Levels of a harmonic trap with a soft Coulomb centre in two dimensions, bounded by its classical partition function

In the continuum in two dimensions, H = −½∇² + V(r) (ħ = 1, unit mass), with V(r) = r²/2 + 2/√(1 + r²). Bound the lowest level E for |m| = 0, 1, 2, 3, 4, 7 and 8, from integrals of the Boltzmann factor e^(−tV). Errors, in brackets, are relative to the kinetic energy.

Bounds are rounded outwards (lower ones down, upper ones up). Errors come from the printed numbers, unless stated otherwise.

Dividing out r^|m| makes each of these levels a ground state in D = 2 + 2|m| dimensions. There the classical partition function is Z = cJ/(0.5t)^(D/2), with J = ∫r^(D−1) e^(−tV) dr and c = 2^(1−D)/Γ(D/2). Golden–Thompson gives e^(−tE) ≤ Z for every t (Symanzik's bound). One can instead bound the kinetic energy by the density's entropy (log-Sobolev), and then use Gibbs' variational principle. That raises the bound to E ≥ (D ln(e/2) − ln Z)/t, which is exact for an oscillator. For comparison, Hardy's inequality gives E ≥ min[V + 0.125(D − 2)²/r²]. From above, ψ = e^(−tV/2) has the energy ⟨V⟩ + 0.125t²⟨V′²⟩, where V′ = r − 2r/(1 + r²)^(3/2). Integrals are enclosed in interval arithmetic, and errors are measured from the middle of a validated node count's interval.

For m = 0, D = 2, c = 1/2 and 2.4706 < E < 2.4707, with a kinetic energy near 0.375.
- Symanzik, at t = 3.9: J ≈ 0.0005738 and ln Z ≈ −8.824, so E ≥ 2.262 (56%).
- Log-Sobolev, at t = 2.7: J ≈ 0.0066030, so tE is at least about 0.6137 + 6.0135, and E ≥ 2.454 (4.4%). Numerically, Gibbs' step causes 77% of the unrounded error.
- The trial state, at t = 2.1: ⟨V⟩ ≈ 2.1416 and ⟨V′²⟩ ≈ 0.684733, so E ≤ 2.520 (13%).

The log-Sobolev bound in the other sectors:
|m| | c | t | J | ln Z | lower
1 | 1/8 | 2.4 | 0.018234 | −6.4486 | 3.198 (1.2%)
2 | 1/64 | 2.25 | 0.0649656 | −7.24613 | 4.0387 (0.47%)
3 | 1/768 | 2.2 | 0.256516 | −8.38559 | 4.9274 (0.23%)
4 | 1/12288 | 2.14 | 1.37065 | −9.43939 | 5.8448 (0.11%)
7 | 1/165150720 | 2.08 | 437.2834 | −13.155553 | 8.68519 (0.025%)
8 | 1/5284823040 | 2.06 | 4027.367 | −14.353266 | 9.64884 (0.017%)

The other two lower bounds, the trial state's upper bound, and the true level with its uncertified kinetic energy:
|m| | Hardy | Symanzik | trial state | E between | ⟨T⟩
1 | 2.347 (102%) | 2.764 (53%) | 3.243 (4.1%) | 3.2084 and 3.2085 | 0.841
2 | 3.11 (70%) | 3.34 (53%) | 4.067 (1.7%) | 4.04492 and 4.04493 | 1.33
3 | 3.97 (53%) | 3.97 (53%) | 4.946 (0.79%) | 4.93152 and 4.93153 | 1.83
4 | 4.87 (42%) | 4.62 (52%) | 5.8566 (0.39%) | 5.84742 and 5.84743 | 2.34
7 | 7.70 (26%) | 6.66 (53%) | 8.6894 (0.084%) | 8.686152 and 8.686153 | 3.85
8 | 8.66 (23%) | 7.35 (53%) | 9.6520 (0.056%) | 9.649573 and 9.649574 | 4.36

Hardy beats Symanzik for |m| = 4, 7 and 8, but never beats log-Sobolev here.